Bound states of a network with eight attractive vertices and four leads

The wires are AD, DE, DF, EG, EH, GI, JK, JL, LM of length 1; AB, AC, FI, GJ of length 2. Half-infinite leads start at A, D, J and L. A continuous ψ has the energy ∫ψ′² + Σαψ(vertex)², with α = −2 at B, D, F, G, I, K and M; α = −1 at L; α = 0 at A, C, E, H and J. Count the levels λ = −κ² below the continuum, and bound them.

Bounds on λ and κ are rounded outwards (lower ones down, upper ones up), and for the supersolution κ coth κℓ is rounded down and κ/sinh κℓ up. Percentages and factors come from the printed bounds, and are rounded up.

For given vertex values, named after the vertices, the least energy is approached with ψ linear on the wires and nearly constant on the leads:

2A² − 3B²/2 + C²/2 + D² + 3E² − F²/2 + G²/2 + H² − I²/2 + 5J²/2 − K² + L² − M² − AB − AC − 2AD − 2DE − 2DF − 2EG − 2EH − FI − 2GI − GJ − 2JK − 2JL − 2LM
= −(3/2)(B + A/3)² + (1/2)(C − A)² + (5/3)(A − 3D/5)² + (H − E)² − (K + J)² − (M + L)² + 2(L − J/2)² + 3(J − G/6)² + (2/5)(D − 5E/2 − 5F/2)² − (1/2)(E + 5F + 2G)² + (19/2)(F + 10G/19 − I/19)² − (49/228)(G + 24I/7)² + 2I².

With five negative squares, there are exactly five negative levels.

Cutting every wire at its midpoint lowers all levels, and forcing ψ = 0 at a vertex's neighbours raises the lowest. Either way, each attractive vertex is left at the centre of a star, whose κ solves one equation.

vertex | cut star | pinned star
B | κ[tanh(κ)] = 2, κ ≤ 2.066 | κ[coth(2κ)] = 2, κ ≥ 1.99
D | κ[1 + 3 tanh(κ/2)] = 2, κ ≤ 0.889 | unbound: Σ1/ℓ = 3 ≥ 2
F, I | κ[tanh(κ/2) + tanh(κ)] = 2, κ ≤ 1.362 | κ[coth(κ) + coth(2κ)] = 2, κ ≥ 0.742
G | κ[2 tanh(κ/2) + tanh(κ)] = 2, κ ≤ 1.107 | unbound: Σ1/ℓ = 5/2 ≥ 2
K, M | κ[tanh(κ/2)] = 2, κ ≤ 2.4 | κ[coth(κ)] = 2, κ ≥ 1.91
L | κ[1 + 2 tanh(κ/2)] = 1, κ ≤ 0.624 | unbound: Σ1/ℓ = 2 ≥ 1

So −5.76 ≤ λ₁ ≤ −3.96.

For given vertex values, the least energy plus κ²∫ψ² is a quadratic form. Its matrix Q has the diagonal α + κ×(leads) + Σκ coth κℓ and the off-diagonals −κ/sinh κℓ. At κ = 2, (κ coth κℓ, κ/sinh κℓ) is (2.074, 0.552) for ℓ = 1; (2.001, 0.074) for ℓ = 2. Rounded down and applied to (1, 100, 1, 1, 1, 1, 1, 1, 1, 1, 8, 1, 8), Q gives

A: 8.076×1 − 0.074×(100 + 1) − 0.552×1 = 0.05
B: 0.001×100 − 0.074×1 = 0.026
C: 2.001×1 − 0.074×1 = 1.927
D: 6.222×1 − 0.552×(1 + 1 + 1) = 4.566
E: 6.222×1 − 0.552×(1 + 1 + 1) = 4.566
F: 2.075×1 − 0.552×1 − 0.074×1 = 1.449
G: 4.149×1 − 0.552×(1 + 1) − 0.074×1 = 2.971
H: 2.074×1 − 0.552×1 = 1.522
I: 2.075×1 − 0.074×1 − 0.552×1 = 1.449
J: 8.149×1 − 0.074×1 − 0.552×(8 + 1) = 3.107
K: 0.074×8 − 0.552×1 = 0.04
L: 5.148×1 − 0.552×(1 + 8) = 0.18
M: 0.074×8 − 0.552×1 = 0.04

Such a positive vector with no negative row (a supersolution) makes Q positive semidefinite, so λ₁ ≥ −4. In general Q has one negative pivot for each level below −κ². Take the pivots from A to M.

At κ = 2 they are 8.08, 0.00068, 2.00, 6.15, 6.17, 2.03, 4.10, 2.02, 2.00, 8.15, 0.037, 5.07, 0.015, and at 1.999 the negative one is B's −0.00032, so −4.0000 ≤ λ₁ ≤ −3.9960.
At κ = 1.986 they are 8.02, −0.013, 1.99, 6.14, 6.14, 2.00, 4.06, 2.01, 1.97, 8.10, 0.024, 5.01, 0.00066, and at 1.985 the negative ones are B's −0.014 and M's −0.00035, so −3.9442 ≤ λ₂ ≤ −3.9402.
At κ = 1.96 they are 7.92, −0.039, 1.96, 6.04, 6.07, 1.95, 3.99, 1.99, 1.92, 8.00, −0.00032, 9.85, 0.0071, and at 1.959 the negative ones are B's −0.040, K's −0.0013 and M's −0.012, so −3.8416 ≤ λ₃ ≤ −3.8376.
At κ = 1.141 they are 4.87, −0.846, 1.15, 3.21, 4.00, 0.349, 1.80, 1.21, 0.0043, 2.13, −0.910, 2.74, −0.840, and at 1.14 the negative ones are B's −0.85, J's −45, K's −0.59 and M's −0.82, so −1.3019 ≤ λ₄ ≤ −1.2996.
At κ = 0.84 they are 3.87, −1.13, 0.874, 2.31, 3.33, −0.255, 1.14, 0.983, 0.015, 0.804, −1.76, 1.86, −1.20, and at 0.839 the negative ones are B's −1.1, F's −0.26, J's −1.5, K's −0.25 and M's −0.98, so −0.7056 ≤ λ₅ ≤ −0.7039.

Against those upper bounds, κ² of the deepest cut stars overstates the binding energies by at most 45%, 47%, 12%, 43% and a factor of 2.7, and the supersolution, with κ set just above the numerical ground state's, overstates the first by at most 0.11%.